Is there a gap in a four-state chain with the moves 01 ↔ 10, 03 ↔ 21 and 23 ↔ 32?

Each site of an infinite chain has the states |0⟩, |1⟩, |2⟩, |3⟩, and H = Σhᵢ, where hᵢ acts on 2 consecutive sites as P₁ + P₂ + P₃ + P₄, with orthogonal projectors on
P₁: |01⟩ + |10⟩
P₂: 3|03⟩ − 2|21⟩
P₃: 2|23⟩ − 3|32⟩
P₄: |31⟩
Bound Δ, the infimum of the positive spectrum over all finite defects and domain walls between zero-energy states.

Lower bounds on the levels εₘ are rounded down.

The moves conserve the counts N(1) − N(2) and N(1) + N(3). Up to period 3, the repeating patterns on which no term acts are 0, 1, 2, 3, 02, 002 and 022.

On 3 sites, h₁+h₂ splits the strings on which it acts into connected classes:
001 010 100 (and 1 more with this spectrum): [[1,1,0], [1,2,1], [0,1,1]]/2, eigenvalues 0, 1/2, 3/2
003 021 (and 5 more with this spectrum): [[9,−6], [−6,4]]/13, eigenvalues 0, 1
013 103 121: [[13,13,0], [13,31,−12], [0,−12,8]]/26, characteristic polynomial x(26x² − 52x + 17), eigenvalues 0, (26 − 3√26)/26, (26 + 3√26)/26
023 032 212: [[4,−6,0], [−6,18,−6], [0,−6,4]]/13, eigenvalues 0, 4/13, 22/13
030 201 210: [[18,0,−12], [0,13,13], [−12,13,21]]/26, characteristic polynomial x(13x² − 26x + 11), eigenvalues 0, (13 − √26)/13, (13 + √26)/13
031 211: [[22,−6], [−6,4]]/13, characteristic polynomial 13x² − 26x + 4, eigenvalues (13 − 3√13)/13, (13 + 3√13)/13
131 (and 4 more with this spectrum): 1
223 232 322 (and 1 more with this spectrum): [[4,−6,0], [−6,13,−6], [0,−6,9]]/13, eigenvalues 0, 7/13, 19/13
231 303 321: [[17,0,−6], [0,9,−6], [−6,−6,13]]/13, characteristic polynomial (x − 1)(169x² − 338x + 81), eigenvalues (13 − 2√22)/13, 1, (13 + 2√22)/13
301 310: [[1,1], [1,3]]/2, characteristic polynomial 2x² − 4x + 1, eigenvalues (2 − √2)/2, (2 + √2)/2

Lower bounds. Let εₘ be the least nonzero level of m consecutive terms with open ends. Terms more than 1 apart commute, so their products are ≥ 0, and ‖h‖ ≤ 1. Squaring the block and adding its translates, as Knabe did, then gives Δ ≥ (mεₘ − 1)/(m − 1), which no length below makes positive. A semidefinite program also looks for a γ for which H² − γH splits into positive m-term pieces and positive distant products, so Δ ≥ γ.
m | largest matrix | εₘ ≥ | in the class of | unknowns in the program | γ | seconds
2 | 3 | 0.1679 | 031 | 4 | fails (≈ −0.42) | 0.03
3 | 6 | 0.0587 | 0301 | 44 | fails (≈ −0.15) | 0.1
4 | 10 | 0.0265 | 02312 | 338 | fails (≈ −0.069) | 0.4
5 | 20 | 0.0108 | 023122 | – | not run | 0.7

Upper bounds. H maps a finite defect in such patterns only to other shapes and positions of it, and any positive level among these is at least Δ (z is the Bloch phase per step, tried at ±1). A search of hundreds of defects for low levels gave these examples:
- …333 111… cannot move. On it H = 1.
- …222 3 222… only hops, in steps of 1. On it 13H = 13 − 6z − 6z⁻¹. At z = 1 this is 1/13.
- …000 1 000… only hops, in steps of 1. On it 2H = 2 + z + z⁻¹. Its rank is 0 at z = −1 but 1 at z = 1. So a band rises continuously from zero, as about 0.50 times the squared change in wave number.

Hence Δ = 0, and no block of any length could give a positive bound.